A one-dimensional cluster A₃BC with contact forces

The real line holds three bosons A of mass 1, one particle B of mass 4 and one particle C of mass 2. H = Σpᵢ²/2mᵢ + Σgᵢⱼδ(xᵢ − xⱼ) over ten pairs (ħ = 1), where g(AA) = −2, g(AB) = −4, g(AC) = −1 and g(BC) = −2. Is A₃BC stable, and where is the bottom E of its spectrum?

Decimal bounds, including those on the margin of stability, are rounded outwards (lower ones down, upper ones up). Percentages come from the printed bounds.

A pair of reduced mass μ has the cusp exp(−κ|x|), with κ = −μg: κ(AA) = 2 × 1/2 = 1, κ(AB) = 4 × 4/5 = 16/5, κ(AC) = 1 × 2/3 = 2/3 and κ(BC) = 2 × 4/3 = 8/3. So A₂ is bound at −½ × 1 × 2 = −1, AB is bound at −½ × 16/5 × 4 = −32/5, AC is bound at −½ × 2/3 × 1 = −1/3 and BC is bound at −½ × 8/3 × 2 = −8/3.

Hall–Post: the internal kinetic energy is the sum of the pairs' relative ones with weights (mᵢ + mⱼ)/9, and each weight divides that pair's energy. That gives E ≥ −3 × 1/(2/9) − 3 × (32/5)/(5/9) − 3 × (1/3)/(1/3) − (8/3)/(2/3) = −2753/50 = −55.0600.

Barta: E is at least the least Hψ/ψ of any positive ψ. The product ψ of the ten cusps cancels every δ, and decays in each gap at the rate a = Σκ of the pairs spanning it. With vᵢ = −∂ᵢ ln ψ/mᵢ, the ten orderings up to reflection have
ordering | a | v | Hψ/ψ = −Σ½mv² | probability, rounded to sum to 1
AAABC | 88/15, 146/15, 58/5, 14/3 | −88/15, −58/15, −28/15, 26/15, 7/3 | −947/25 | 0.1319
AAACB | 88/15, 146/15, 58/5, 184/15 | −88/15, −58/15, −28/15, −1/3, 46/15 | −3401/75 | 0.0502
AABAC | 88/15, 146/15, 46/5, 14/3 | −88/15, −58/15, 2/15, 68/15, 7/3 | −1011/25 | 0.1663
AABCA | 88/15, 146/15, 46/5, 88/15 | −88/15, −58/15, 2/15, 5/3, 88/15 | −3353/75 | 0.1322
AACAB | 88/15, 146/15, 176/15, 184/15 | −88/15, −58/15, −1, −8/15, 46/15 | −10043/225 | 0.0496
AACBA | 88/15, 146/15, 176/15, 88/15 | −88/15, −58/15, −1, 22/15, 88/15 | −10619/225 | 0.1037
ABAAC | 88/15, 176/15, 46/5, 14/3 | −88/15, −22/15, 38/15, 68/15, 7/3 | −1011/25 | 0.1379
ABACA | 88/15, 176/15, 46/5, 88/15 | −88/15, −22/15, 38/15, 5/3, 88/15 | −3353/75 | 0.1097
ACAAB | 88/15, 46/5, 176/15, 184/15 | −88/15, −5/3, −38/15, −8/15, 46/15 | −3161/75 | 0.0525
BAAAC | 184/15, 176/15, 46/5, 14/3 | −46/15, 8/15, 38/15, 68/15, 7/3 | −947/25 | 0.0660
The least value, in AACBA, proves E ≥ −10619/225 ≥ −47.1956. The probabilities go as 1/Πa, and averaging with their unrounded values gives E ≤ −42.2104.

The v need not be a gradient. Squaring ∂ᵢ + mᵢvᵢ proves E ≥ −max Σ½mv² whenever the separation speeds of two neighbours, before and after their exchange, add up to at least −2g: 4 for AA, 8 for AB, 2 for AC and 4 for BC. The optimum rounds to this, with v reversed and negated in mirror images.
ordering | v | Σ½mv²
AAABC | −6.09, −4.09, −2.09, 1.69, 2.75 | 42.36685
AAACB | −5.81, −3.81, −1.81, −0.05, 2.89 | 42.48085
AABAC | −5.99, −3.99, 0.06, 4.28, 2.72 | 42.4649
AABCA | −5.83, −3.83, 0.14, 1.84, 5.4 | 42.3337
AACAB | −5.66, −3.66, −1, −0.76, 3.03 | 42.3662
AACBA | −5.61, −3.61, −0.93, 1.37, 5.58 | 42.439
ABAAC | −5.88, −1.59, 2.36, 4.36, 2.78 | 42.3614
ABACA | −5.74, −1.49, 2.54, 1.86, 5.44 | 42.3962
ACAAB | −5.53, −1.94, −2.6, −0.6, 3.15 | 42.45905
BAAAC | −3.26, 0.45, 2.45, 4.45, 2.86 | 42.43855
In AABCA, for instance, AA has 2 × 2 = 4, AB has 3.97 + 4.03 = 8 with ABACA, BC has 1.7 + 2.3 = 4 with AACBA and CA has 3.56 − 1.56 = 2 with AABAC. Hence E ≥ −42.48085.

For an upper bound, let the rate in a gap depend freely on the two groups that it separates: a = 5.8 for A–A₂BC, 12.4 for B–A₃C, 5.3 for C–A₃B, 9.7 for A₂–ABC, 11.8 for AB–A₂C, 9.5 for AC–A₂B and 11.8 for BC–A₃.
ordering | probability, rounded to sum to 1 | v | Σ½mv² | contacts Σga
AAABC | 0.1248 | −5.8, −3.9, −2.1, 1.625, 2.65 | 38.93 | −11.6 − 19.4 − 47.2 − 10.6 = −88.8
AAACB | 0.0533 | −5.8, −3.9, −2.1, −0.3, 3.1 | 45.94 | −11.6 − 19.4 − 11.8 − 24.8 = −67.6
AABAC | 0.1550 | −5.8, −3.9, 0.05, 4.2, 2.65 | 40.27 | −11.6 − 38.8 − 38 − 5.3 = −93.7
AABCA | 0.1417 | −5.8, −3.9, 0.05, 1.85, 5.8 | 44.67 | −11.6 − 38.8 − 19 − 5.8 = −75.2
AACAB | 0.0533 | −5.8, −3.9, −1.05, −0.6, 3.1 | 44.93 | −11.6 − 9.7 − 11.8 − 49.6 = −82.7
AACBA | 0.1140 | −5.8, −3.9, −1.05, 1.5, 5.8 | 46.85 | −11.6 − 9.7 − 23.6 − 23.2 = −68.1
ABAAC | 0.1274 | −5.8, −1.5, 2.3, 4.2, 2.65 | 39.81 | −23.2 − 47.2 − 19 − 5.3 = −94.7
ABACA | 0.1164 | −5.8, −1.5, 2.3, 1.85, 5.8 | 44.21 | −23.2 − 47.2 − 9.5 − 5.8 = −85.7
ACAAB | 0.0545 | −5.8, −1.85, −2.3, −0.6, 3.1 | 42.29 | −5.8 − 9.5 − 23.6 − 49.6 = −88.5
BAAAC | 0.0596 | −3.1, 0.6, 2.3, 4.2, 2.65 | 37.89 | −49.6 − 23.6 − 19 − 5.3 = −97.5
The unrounded entries give E ≤ −42.3144, and sums of 3, 8 and 24 such functions, with identical particles told apart and then symmetrized, give −42.3327, −42.3461 and −42.3511 (2.7 s).

Against E ≤ −42.3511, relative gaps are 30% for Hall–Post, 11% for Barta and 0.12% for the unrounded v, whose bound is −42.4035 (30 ms). Uncertified, the optimum's multipliers (and the trial state) give probability 0.148 (0.152) to AABAC, 0.148 (0.145) to AABCA and 0.120 (0.124) to ABAAC, the trial state's three likeliest orderings, while ⟨δ⟩ is 2.87 (2.86) for AA, 4.29 (4.29) for AB, 2.71 (2.70) for AC and 3.99 (4.00) for BC.

The same bound on the fragments gives thresholds of at least −32.5577 for C + A₃B, at least −23.8735 for A + A₂BC, at least −17.2531 for AC + A₂B, at least −11.9611 for A₂ + ABC, at least −8.5672 for AB + A₂C, −20/3 for BC + A₃ and at least −6.5009 for B + A₃C. So A₃BC is stable, by at least 9.7934, or about 23% of |E|.